Consistent marginals for the spin-(½, 1) compass–Heisenberg two-leg ladder

Each cell n ∈ ℤ has spins aₙ and bₙ of lengths ½ and 1 (ħ = 1), and

H = Σₙ [aₙ·aₙ₊₁ + bₙ·bₙ₊₁ − 0.5 (aˣₙaˣₙ₊₁ + bˣₙbˣₙ₊₁ + aᶻₙbᶻₙ) + 2 aₙ·bₙ].

Bound the ground-state energy per cell, e, by requiring a cluster's density matrix to look translation invariant.

Gaps and percentages come from the printed, rounded numbers, unless stated otherwise.

On the consecutive sites b₁, a₂, b₂, a₃, b₃ (written b₁…b₃), sharing each term equally among its copies gives

K = a₂·a₃ + (1/2) (b₁·b₂ + b₂·b₃) − (1/2) aˣ₂aˣ₃ − (1/4) (bˣ₁bˣ₂ + bˣ₂bˣ₃ + aᶻ₂bᶻ₂ + aᶻ₃bᶻ₃) + a₂·b₂ + a₃·b₃,

whose translates add up to H. The sectors of K begin at −2.947 for even parity of the number of steps down from all spins up and −3.02233 for odd. So e ≥ −3.0224 (bounds are verified and rounded outwards). Averaged over translations, the true state has the same reduced density matrix (marginal) on b₁a₂b₂ and b₂a₃b₃, and minimizing ⟨K⟩ under that condition raises the bound to −2.9331. To see what matters, each row below requires one more operator to have the same mean on all its copies in the cluster. Each was picked for its gain and simplicity, from up to 13 tried at that step.

operator | copies' means in the previous optimal density matrix | e ≥ | part of the full gain so far | lost if only this row is dropped (from unrounded values)
(bˣₙ)² | 0.34, 0.58, 0.57 | −2.9821 | 45% | 45%
aₙ·bₙ | −0.816, −0.882 | −2.9706 | 58% | 29%
(bᶻₙ)² | 0.56, 0.66, 0.64 | −2.9633 | 66% | 20%
bˣₙaˣₙ₊₁(bᶻₙ₊₁)² | −0.013, 0.029 | −2.9576 | 73% | 20%
bʸₙaʸₙ₊₁ | 0.218, 0.238 | −2.9545 | 76% | 12%
bᶻₙaᶻₙ₊₁ | 0.134, 0.167 | −2.9483 | 83% | 10%
bˣₙbˣₙ₊₁ | −0.276, −0.202 | −2.9444 | 87% | 4%

The multipliers of these conditions add terms that cancel between translates. Rounded, they give the certificate

K′ = a₂·a₃ + 0.5 b₁·b₂ + 0.5 b₂·b₃ − 0.5 aˣ₂aˣ₃ − 0.36 bˣ₁bˣ₂ − 0.14 bˣ₂bˣ₃ + 1.68 a₂·b₂ + 0.32 a₃·b₃ − 0.25 aᶻ₂bᶻ₂ − 0.25 aᶻ₃bᶻ₃ − 0.38 (bˣ₁)² + 0.46 (bˣ₂)² − 0.08 (bˣ₃)² − 0.16 (bᶻ₁)² + 0.32 (bᶻ₂)² − 0.16 (bᶻ₃)² − 0.74 bˣ₁aˣ₂(bᶻ₂)² + 0.74 bˣ₂aˣ₃(bᶻ₃)² − 0.66 bʸ₁aʸ₂ + 0.66 bʸ₂aʸ₃ − 0.46 bᶻ₁aᶻ₂ + 0.46 bᶻ₂aᶻ₃.

The sectors of K′ begin at −2.9461 for even parity and −2.944 for odd. So e ≥ −2.9461. The last row's −2.9444 uses the multipliers before rounding, and the full −2.9331 uses all the conditions, in separate certificates.

Matrix-product states of bond dimension χ give e ≤ −2.637 (χ = 2), −2.769 (χ = 4), −2.812 (χ = 8), −2.823 (χ = 16) and −2.824 (χ = 32). The best product state found has −2.250, so the correlation energy is about 0.574. The table's three lower bounds impose no condition, equal means for the terms of H, and equal marginals. The gap from the third to −2.824 is given relative to the correlation energy.

best cluster tried of each length | states | no condition | terms of H | marginals | gap | time
a₁…b₂ | 36 | −3.290 | −3.290 | −3.290 | 81% | 0.02 s
b₁…b₃ | 108 | −3.0224 | −2.990 | −2.9331 | 19% | 0.07 s
a₁…b₃ | 216 | −2.967 | −2.931 | −2.919 | 17% | 0.4 s
a₁…a₄ | 432 | −2.960 | −2.921 | −2.896 | 13% | 2 s

Hence −2.896 ≤ e ≤ −2.824. The lower bound comes from the marginals on a₁…a₄, by a separate certificate that is not printed. On a₁…a₄, operators outside H close 26% of the gap left at −2.921.

uncertified mean (a selection) | optimum on 5 spins | on 7 | trial state
aₙ·aₙ₊₁ | −0.274 | −0.247 | −0.238
bₙ·bₙ₊₁ | −1.222 | −1.183 | −1.111
aˣₙaˣₙ₊₁ | −0.061 | −0.050 | −0.043
bˣₙbˣₙ₊₁ | −0.253 | −0.248 | −0.203
aₙ·bₙ | −0.869 | −0.879 | −0.862
aᶻₙbᶻₙ | −0.288 | −0.287 | −0.254
(bˣₙ)² | 0.580 | 0.586 | 0.578
(bᶻₙ)² | 0.670 | 0.662 | 0.621

The optimum has entropy 1.57 bits on b₁…b₃ but 1.95 on b₁a₂b₂, a drop that no translation-invariant state can have. On a₁…a₄ the drop is 0.42 bits.

With coefficient g on O = aᶻₙbᶻₙ, equal marginals within a₁…b₃ and freshly optimized trial states with χ ≤ 16 give:

g | e ≥ | e ≤ | product state | gap | ⟨O⟩ at the optimum | in the trial state
−0.25 | −2.993 | −2.889 | −2.250 | 16% | −0.305 | −0.276
−0.5 | −2.919 | −2.823 | −2.250 | 17% | −0.286 | −0.252
−0.75 | −2.850 | −2.763 | −2.250 | 17% | −0.266 | −0.230
−1 | −2.786 | −2.708 | −2.250 | 17% | −0.246 | −0.210
−1.5 | −2.674 | −2.613 | −2.250 | 17% | −0.203 | −0.170